Bounds on ground-state correlations in the infinite-U Hubbard model on the zigzag ladder at n = 4/5

Spin-½ electrons move on an infinite one-dimensional lattice, and the operators c are projected so that no site is doubly occupied. The bonds are of two types:
  α (first neighbours): j–(j+1), with t = −1
  β (second neighbours): j–(j+2), with t = −0.5
Each site has four bonds.

  H = −Σ_bonds t T_ij,

with T_ij = Σ_σ (c†_iσ c_jσ + h.c.) and n_i = n_i↑ + n_i↓. There are n = 4/5 electrons per site, and e is the ground-state energy per site. What can be proved about ⟨S_0·S_2⟩ and ⟨T_02⟩, with S_i the spin at i, and about other local means, in any ground state averaged over the translations and point symmetries of H?

Bounds and proved ranges are rounded outwards (lower ends down, upper ends up), and a tiny safety margin can shift even round values. Percentages and ratios come from the printed numbers.

Averaging also over spin rotations changes none of the means bounded here. The state's expectation values (moments) have the given density, and obey four more kinds of constraint. Minimizing and maximizing a mean over all symmetric moments that do so is a semidefinite program, whose dual certifies the range.

Positivity: ⟨O†O⟩ ≥ 0 for every O on one bond, and for all linear combinations of the following. Operators are taken from windows: those of radius 0 to 4, counted in bonds, around the sites 0 1 hold 2, 6, 10, 14 and 18 sites. The largest supplies c_i. That of radius 1 supplies S_i; n_i; c†_i c_j; c_i c_j; ñ_i c_j; S_i c_j; S_i S_j; S_i c_l; ñ_i c_l. Here a pair i, j is a bond; l is two bonds from i; ñ_i = n_i − 2/3. Adjoints and all spin components are included. Positivity is also imposed for all O on the sites 0 1 2 3 4. These involve 540 moments and give e ≥ −0.5424.

Energy: a ground state lies below every trial state. Uncorrelated sites, filled at random, have energy 0. A Fermi sea with one fixed spin direction on each site (a net spin of 0.40 per site) gives e ≤ −0.5255. Matrix-product states of bond dimension 16 and 40 give e ≤ −0.5254 and −0.5255, the last with Sᶻ = 2/5 per cell. So the moments' energy is held below −0.5255.

Stationarity: ⟨[H, O]⟩ = 0 for every number-conserving O. A search among O of low degree gave eight independent equations with no new moments.

Stability: the state is a ground state of H − μN for some chemical potential μ, so ⟨O†[H − μN, O]⟩ ≥ 0. This is imposed for linear combinations of one-site operators from the window of radius 1. Since μ is unknown, they have to conserve N. For Hermitian O it is the sum rule ⟨[O, [H, O]]⟩ ≥ 0:
  O = n_0 gives −2⟨T_01⟩ − ⟨T_02⟩ ≥ 0.

The table has the proved ranges as constraints are added, and then as some are weakened again.
constraints | ⟨S_0·S_2⟩ | ⟨T_02⟩ | seconds
single bonds and energy | −0.506 to 0.169 | −0.401 to −0.250 | <0.1
positivity and energy | −0.120 to 0.157 | −0.350 to −0.274 | 3
+ stationarity | −0.120 to 0.156 | −0.341 to −0.276 | 3
+ stability | −0.120 to 0.156 | −0.341 to −0.276 | 3
no energy ceiling | −0.401 to 0.201 | −0.401 to 0.196 | 2
no energy ceiling and no stability | −0.401 to 0.201 | −0.401 to 0.401 | 2
For ⟨S_0·S_2⟩, stationarity narrows the range hardly at all. With no ceiling it is 2.2 times as wide. For ⟨T_02⟩, stationarity narrows the range by 14%. With no ceiling it is 9.2 times as wide, and there stability cuts 26% of the range.

With all constraints, the proved ranges are these, beside uncertified values.
mean | bonds apart | proved range | best trial state
⟨T_02⟩ | 1 | −0.341 to −0.276 | −0.303
⟨T_01⟩ | 1 | −0.388 to −0.355 | −0.374
⟨T_03⟩ | 2 | −0.248 to 0.020 | −0.202
⟨T_04⟩ | 2 | −0.180 to 0.161 | −0.094
⟨T_05⟩ | 3 | −0.166 to 0.282 | 0.000
⟨S_0·S_2⟩ | 1 | −0.120 to 0.156 | 0.154
⟨S_0·S_1⟩ | 1 | 0.021 to 0.153 | 0.151
⟨S_0·S_3⟩ | 2 | −0.211 to 0.160 | 0.157
⟨S_0·S_4⟩ | 2 | −0.339 to 0.166 | 0.159
⟨S_0·S_5⟩ | 3 | −0.518 to 0.250 | 0.160
⟨n_0 n_2⟩ | 1 | 0.602 to 0.625 | 0.617
⟨n_0 n_1⟩ | 1 | 0.600 to 0.612 | 0.605
⟨n_0 n_4⟩ | 2 | 0.606 to 0.665 | 0.638
⟨n_0 n_3⟩ | 2 | 0.608 to 0.640 | 0.630
⟨n_0 n_5⟩ | 3 | 0.573 to 0.693 | 0.640

The sign of the spin correlation is ferromagnetic for ⟨S_0·S_1⟩, and left open for ⟨S_0·S_2⟩, ⟨S_0·S_3⟩, ⟨S_0·S_4⟩ and ⟨S_0·S_5⟩. The energy itself is known to 3.2% of the 0.5255 gained over the uncorrelated sites: −0.5424 ≤ e ≤ −0.5255.